Dicke model of 2 + 20 qubits

Qubits with Pauli matrices X, Y, Z form groups of N = 2 and 20, and Σₛ sums over group s. They couple to an untruncated mode through q = a + a† and yₛ = ΣₛXᵢ/√Nₛ. In units of a's quantum,
H = a†a + 0.25Σ₁Zᵢ + Σ₂Zᵢ + 0.2qy₁ + 0.5qy₂.
Enclose the ground energy E over all spin sectors, and ⟨q²⟩.

Bounds and percentage ranges are rounded outwards (lower ends down, upper ends up), and product states' energies are rounded up. Gaps and percentage errors come from the printed numbers.

With |A|² = A†A, a†a = |a − a†|²/4 + q²/4 − 1/2, so the commuting coordinates x = (q, y₁, y₂) have the potential xᵀKx/4, with K = [1, 0.4, 1; 0.4, 0, 0; 1, 0, 0]. The qubits' splittings are Δ = 0.5, 2. If each group were an oscillator (Holstein–Primakoff), the squared frequencies would be the eigenvalues of diag(1, 0.5, 2)(K + diag(0, 0.5, 2)), so z³ − 5.25z² + 3.17z − 0.18 = 0 and z ≈ 0.0633, 0.623, 4.56. The unrounded roots estimate E as (Σ√z − 3.5)/2 − 20.5 ≈ −20.6615. A product state with ⟨X⟩ = 0, 0, and each mode in its best Gaussian state, gives E ≤ −20.5000. Ritz's method on 1488 permutation-symmetric states about it gives E ≤ −20.6508, a gain of C ≈ 0.151.

From below, subtract |A|²/4 for one operator A on each mode and each qubit, as if the ground state were a Gaussian in x.
For a: A = (a − a†) + 0.83q + 0.34y₁ + 0.37y₂. Its commutator leaves (0.83 − 1)/2 = −0.085.
For a qubit of group 1: A = −icY + 0.78(X − y₁/√2) + (0.22q + 0.69y₁ − 0.03y₂)/√2. Its own X has the weight 0.78 + (0.69 − 0.78)/2 = 0.735, so c = 0.5/0.735 ≈ 0.68027 makes the commutator supply 0.25Z. In the sum over the group, Σ(X − y/√N)² = N − y² and its cross terms cancel, so the group costs 2(c² + 0.78²)/4 ≤ 0.5356.
For a qubit of group 2: A = −icY + 1.43(X − y₂/√20) + (0.51q − 0.07y₁ + 1.37y₂)/√20. Its own X has the weight 1.43 + (1.37 − 1.43)/20 = 1.427, so c = 2/1.427 ≈ 1.40154, and the cost is 20(c² + 1.43²)/4 ≤ 20.0461.
Let W's rows be the linear forms in x that end each A. What is left of K is
K + diag(0, 0.78², 1.43²) − WᵀW = [0.0026, 0.0017, 0.0008; 0.0017, 0.0118, −0.0092; 0.0008, −0.0092, 0.0302].
That is positive semidefinite, with the nonzero pivots 0.0026, 0.011, 0.021, so E ≥ −0.085 − 0.5356 − 20.0461 = −20.6667.

With more digits, and with parts of W left out:
restriction | lower bound | gap/C | time
no x in the mode's A (adiabatic) | −21.001 | 2.3 | 10 ms
W diagonal | −21.522 | 5.8 | 10 ms
no q in the qubits' A | −20.864 | 1.4 | 10 ms
no y in the mode's A | −20.764 | 0.75 | 10 ms
no restriction | −20.6532 | 0.016 | 10 ms
The oscillator estimate is too low by 5.4% to 7.1% of C.

Re-optimized squares give H + 0.05q² ≥ −20.5764 and H − 0.01q² ≥ −20.6715. Subtracting E ≤ −20.6508 and dividing shows 1.488 ≤ ⟨q²⟩ ≤ 2.07 in the ground state, where a's vacuum has 1.

With one thing changed, and C taken afresh in each row:
change | product state's ⟨X⟩ | its energy | oscillator estimate | E | gap/C
mode–qubit couplings × 0.25 | 0, 0 | −20.5000000 | −20.5069793 | [−20.5069745, −20.5069726] | 2.7e-4
× 0.5 | 0, 0 | −20.500000 | −20.529319 | [−20.529213, −20.529183] | 0.0010
× 0.75 | 0, 0 | −20.50000 | −20.57285 | [−20.57198, −20.57172] | 0.0036
× 1.5 | 0.976, 0.662 | −22.039 | unstable | [−22.299, −22.148] | 1.4
× 2 | 0.995, 0.899 | −29.815 | unstable | [−30.019, −29.853] | 4.4
each N × 4 | 0, 0 | −82.0000 | −82.1615 | [−82.1588, −82.1577] | 0.0070
each N × 20 | 0, 0 | −410.00000 | −410.16145 | [−410.16088, −410.16058] | 0.0019